Temple's bound with a proved gap for a 12-site piece of the triangular lattice in the Hubbard model

The sites, with one orbital each, lie on a triangular grid:

 1   2       3   4
   5   6   7   8   9
        10  11
      12

The 19 nearest-neighbour bonds are 1–2, 3–4, 5–6–7–8–9, 10–11, 1–5, 2–5, 2–6, 3–7, 3–8, 4–8, 4–9, 6–10, 7–10, 7–11, 8–11 and 10–12. The Hamiltonian is H = −t Σ hᵢⱼ + U Σ nᵢ↑nᵢ↓, where hᵢⱼ = Σσ (c†ᵢσ cⱼσ + h.c.) hops along a bond. Here t = −1 and U = 4, so energies are in units of |t|.

With four electrons and total spin 0, this finite lattice model has 1,716 multiplets, with energies E₀ ≤ E₁ ≤ …. We bound E₀ from both sides, using only products of the Hamiltonian with vectors.

Bounds are rounded outwards: lower ones (including Temple's ρ) down, and upper ones (the mean energies) up. Differences and percentages come from the printed numbers.

Temple's inequality says that a state with mean energy m and variance σ² gives E₀ ≥ m − σ²/(ρ − m), provided that m < ρ ≤ E₁. It follows from ⟨(H − E₀)(H − ρ)⟩ ≥ 0. A Ritz value for E₁ is an upper bound, so it can't serve as ρ. But the repulsion is positive, so no level Eⱼ falls as U grows, and at U = 0 all are known. The one-electron levels are −2.15715, −1.92736, −1.67525, −1 (three times), 0, 0.16923, 0.48329, 1.82780, 2.63637 and 3.64307. Listing their occupations from the lowest up, the free singlets begin:

level | occupations | energy
E₀ | 22 | −8.16902
E₁ | 211 | −7.91691
E₂ | 121 | −7.68712
E₃ | 202 | −7.66480
E₄ | 112 | −7.43501
E₅–E₇ | 2101, 21001, 210001 | −7.24166
E₈ | 022 | −7.20522
E₉–E₁₁ | 1201, 12001, 120001 | −7.01187
E₁₂–E₁₄ | 2011, 20101, 201001 | −6.98955
E₁₅–E₂₀ | 1111, 11101, 111001 | −6.75976

The free E₁ gives ρ = −7.917, but at U = 4 the best trial state has m = −7.233315, which is above it. So start from E₁₅ ≥ −6.760 and raise U in steps, with the start and the steps planned from the numerical low spectrum up to the final U. Eⱼ ≥ x means that at most j levels lie below x, so finding i of them in a window under x leaves at most j − i below the window, there and at all larger U. Residuals verify each value to 10⁻⁴ (0.09 s in all, without the planning).

U | known | eigenvalues found below that | conclusion
0.5 | E₁₅ ≥ −6.760 | −6.7734, −6.7901, −6.8031, −6.8130, −6.8307, −6.8399 | E₉ ≥ −6.840
0.85 | E₉ ≥ −6.840 | −6.8453, −6.8608, −6.9315 | E₆ ≥ −6.932
1.5 | E₆ ≥ −6.932 | −6.9368, −6.9540 | E₄ ≥ −6.955
2.1 | E₄ ≥ −6.955 | −6.9636 | E₃ ≥ −6.964
3.8 | E₃ ≥ −6.964 | −6.9719 | E₂ ≥ −6.972
4 | E₂ ≥ −6.972 | −7.0632 | E₁ ≥ −7.064

So ρ = −7.064 is valid at U = 4, whereas such a chain from E₈ or E₉ is estimated to end near −7.27 or −7.19. The trial states are Lanczos vectors grown from the free ground singlet, which has Σ⟨nᵢ↑nᵢ↓⟩ = 0.0031 + 2×0.0040 + 0.0115 + 0.0102 + 0.0938 + 0.1552 + 0.0832 + 0.0008 + 0.1012 + 0.0383 + 0.0061 = 0.5114, and so m ≈ −8.16902 + 4×0.5114. The tridiagonal matrix begins with −6.12, 0.70, 3.34, 4.48, 4.42 on its diagonal and 2.36, 4.07, 6.00, 5.60 beside it. Lehmann's bound is Temple's for the vector of the same Krylov space that makes it highest. Widths are shares of the 1.11 that m gains in all.

Lanczos steps | m ≥ E₀ | σ² | ρ − m | Temple | width | Lehmann | width
0 | −6.123 | 5.57 | −0.941 | no bound | – | no bound | –
1 | −6.860 | 1.47 | −0.204 | no bound | – | no bound | –
2 | −7.032 | 0.701 | −0.032 | no bound | – | no bound | –
3 | −7.1237 | 0.367 | 0.0597 | −13.3 | 556% | −11.6 | 403%
4 | −7.1715 | 0.208 | 0.1075 | −9.11 | 175% | −8.29 | 101%
6 | −7.213 | 0.0603 | 0.149 | −7.62 | 37% | −7.41 | 18%
8 | −7.2268 | 0.0207 | 0.1628 | −7.36 | 12% | −7.281 | 4.9%
10 | −7.231 | 0.00589 | 0.167 | −7.267 | 3.2% | −7.247 | 1.4%
12 | −7.2324 | 0.00250 | 0.1684 | −7.248 | 1.4% | −7.2378 | 0.49%
15 | −7.2331 | 0.000462 | 0.1691 | −7.2359 | 0.25% | −7.2343 | 0.11%
20 | −7.2332895 | 0.00003735 | 0.1692895 | −7.23352 | 0.021% | −7.233356 | 0.0060%
25 | −7.233315 | 0.0000146 | 0.169315 | −7.233402 | 0.0078% | −7.233327 | 0.0011%

Taking E₀ ≈ −7.233315, after eight steps the upper bound is off by 0.0065 and Temple's by 0.13. The inequality allows the admixed states to sit at ρ, 0.169 above E₀, while their typical excitation energy σ²/(m − E₀) is 0.0207/0.0065 ≈ 3.2. Temple's last bound is −7.233402, and Lehmann's best gives −7.233327 ≤ E₀ ≤ −7.233315. This singlet is nondegenerate, with the next at least 0.169315 higher.